Lehmann's bounds on two ¹Σ⁺ levels of BeHeH⁵⁺ (line, R = 2 bohr)

Two electrons move in the continuum around fixed nuclei: Be, He and H lie on a line in that order, with spacing R, where R = 2. In atomic units Ĥ = h₁ + h₂ + 1/r₁₂, with h = −∇²/2 − 4/r_Be − 2/r_He − 1/r_H. Energies omit the nuclear repulsion, 2/2 + 8/2 + 4/4 = 6. The point group is C∞v, of whose rotations about the z axis only multiples of 45° are used to sort the states. In the sector ¹Σ⁺ (totally symmetric), the levels are E₀ ≤ E₁ ≤ …, with each multiplet counted once. Enclose the lowest few together.

Energy bounds are rounded outwards (lower ones and ρ down, upper ones up), and certified gaps are rounded up. The height above E₀ and its percentage come from the printed bounds.

The states of h below −1.05 are counted by the eigenvalues above 1 of its Birman–Schwinger kernel. Expanding that in 1950 Sturmians, with a bound on the rest, shows that eigenvalue number 34 is at most 0.981, so there are only 33: 11×σ + 7×π + 3×δ + φ. Gaussian orbitals |i⟩ approximate those, and 4×σ + 2×π more allow for correlation. Bounds on their residuals prove h ≥ Σ eᵢ|i⟩⟨i| − 1.05(1 − P), where P projects on all 41. These are the main ones used below, with their radius about the centre of charge, their mean inverse distance from each kind of centre (which shows where they sit) and their e:

orbital | √⟨r²⟩ | ⟨1/r_Be⟩ | ⟨1/r_He⟩ | ⟨1/r_H⟩ | e
1σ | 1.21 | 4.00 | 0.50 | 0.25 | −9.256
2σ | 1.08 | 0.60 | 1.91 | 0.46 | −4.574
3σ | 1.38 | 0.96 | 0.97 | 0.41 | −3.209
4σ | 2.2 | 1.05 | 0.38 | 0.22 | −2.941
5σ | 2.6 | 0.35 | 0.72 | 0.99 | −2.427
6σ | 2.6 | 0.48 | 0.50 | 0.54 | −1.960
7σ | 2.8 | 0.48 | 0.52 | 0.30 | −1.610

Without repulsion a configuration has its bare energy, the sum of its e. A state with an electron outside P is only known to lie above −9.256 − 1.05 = −10.306, a ceiling on every bound from these orbitals. Bazley's projection restores part of the repulsion: by Cauchy–Schwarz, 1/r₁₂ is at least the operator that is (Q r₁₂ Q)⁻¹ on a set Q of configurations and 0 elsewhere, so that replacement lowers every level.

Alone in Q, a configuration is lifted by 1/⟨r₁₂⟩, which is less than its true ⟨1/r₁₂⟩, while the others stay at their bare energies. The lowest few are:

sector | configuration | bare | ⟨r₁₂⟩ | bare + 1/⟨r₁₂⟩ | ⟨1/r₁₂⟩
¹Σ⁺ | (1σ)² | −9.256 − 9.256 = −18.512 | 0.5475 | −16.69 | 2.50
¹Σ⁺ | 1σ 2σ | −9.256 − 4.574 = −13.830 | 1.922 | −13.31 | 0.607
¹Σ⁺ | 1σ 3σ | −9.256 − 3.209 = −12.465 | 1.592 | −11.84 | 0.958
¹Σ⁺ | 1σ 4σ | −9.256 − 2.941 = −12.197 | 1.381 | −11.47 | 1.01
¹Σ⁺ | 1σ 5σ | −9.256 − 2.427 = −11.683 | 3.412 | −11.39 | 0.358
¹Σ⁺ | 1σ 6σ | −9.256 − 1.960 = −11.216 | 2.897 | −10.87 | 0.470
¹Σ⁺ | 1σ 7σ | −9.256 − 1.610 = −10.866 | 2.601 | −10.48 | 0.481

That projection supplies a ρ ≤ Eₙ. Take the lowest n Ritz functions ψ of K correlated Gaussians, with upper bounds λ and residuals r = (Ĥ − λ)ψ. If their matrix of (Ĥ − x)(Ĥ − ρ) has k negative eigenvalues, then at least k levels lie between x and ρ, so Eₙ₋ₖ > x. That is Lehmann's bound. Even with half its kinetic energy, h is certified to stay above −19.7. So with T the electrons' kinetic energy and any s > 0, Ĥ + c ≥ (T + s)/2 for c = 39.4 + s/2. Dividing the product by Ĥ + c gives a weighted bound, in which (ρ + c)μ takes the place of ‖r‖² when x is near λ, for a certified μ ≥ 2⟨r|(T + s)⁻¹|r⟩. For comparison, "one by one" estimates the gap from applying that to single functions from the top down, each taking as its ρ the better of the result for the level above and Bazley's bound on it.

¹Σ⁺ has 15·16/2 (σ⊗σ) + 9·10/2 (π⊗π) + 3·4/2 (δ⊗δ) + 1·2/2 (φ⊗φ) = 172 configurations. With Q made from the lowest orbitals:

orbitals | size of Q | E₀ ≥ | E₁ ≥ | E₂ ≥
1 | 1 | −16.686 | −13.830 | −12.465
2 | 3 | −16.681 | −13.306 | −12.465
4 | 4 | −16.677 | −13.306 | −12.465
5 | 7 | −16.654 | −13.284 | −12.197
7 | 16 | −16.623 | −13.282 | −11.759
12 | 25 | −16.614 | −13.278 | −11.744
18 | 47 | −16.604 | −13.276 | −11.742
33 | 101 | −16.596 | −13.275 | −11.729
37 | 134 | −16.526 | −13.269 | −11.724
41 | 172 | −16.386 | −13.264 | −11.675

Take n = 2, ρ = −11.675, s = 10 and c = 44.4. In brackets is each Ritz value's gap to its weighted lower bound, with both rounded outwards:

K | λ₀ | λ₁ | seconds
8 | −16.034 (1.807) | −13.146 (3.285) | 0.4
16 | −16.155 (0.168) | −13.215 (1.147) | 0.8
32 | −16.163 (0.027) | −13.247 (0.169) | 1.7
64 | −16.1651 (0.0034) | −13.251 (0.017) | 4.9
128 | −16.16532 (0.00021) | −13.2521 (0.0014) | 14
256 | −16.165332 (0.000027) | −13.25213 (0.00023) | 46

At K = 256, the certified gaps compare with the estimates from the matrix's diagonal alone:

level | ‖r‖²/(ρ − λ) | unweighted gap | μ(ρ + c)/(ρ − λ) | weighted gap | one by one
E₀ | 1.27/4.490332 ≈ 0.28 | 0.29 | 3.56×10⁻⁶·32.725/4.490332 ≈ 2.6×10⁻⁵ | 0.000027 | 3.8×10⁻⁵
E₁ | 1.10/1.57713 ≈ 0.70 | 0.71 | 1.09×10⁻⁵·32.725/1.57713 ≈ 0.00023 | 0.00023 | 0.00023

level | leading configurations (uncertified) | best enclosure | height above E₀
E₀ | (1σ)² 98% | [−16.165359, −16.165332] | —
E₁ | 1σ 2σ 97% | [−13.25236, −13.25213] | [2.912972, 2.913229] (±0.0044%)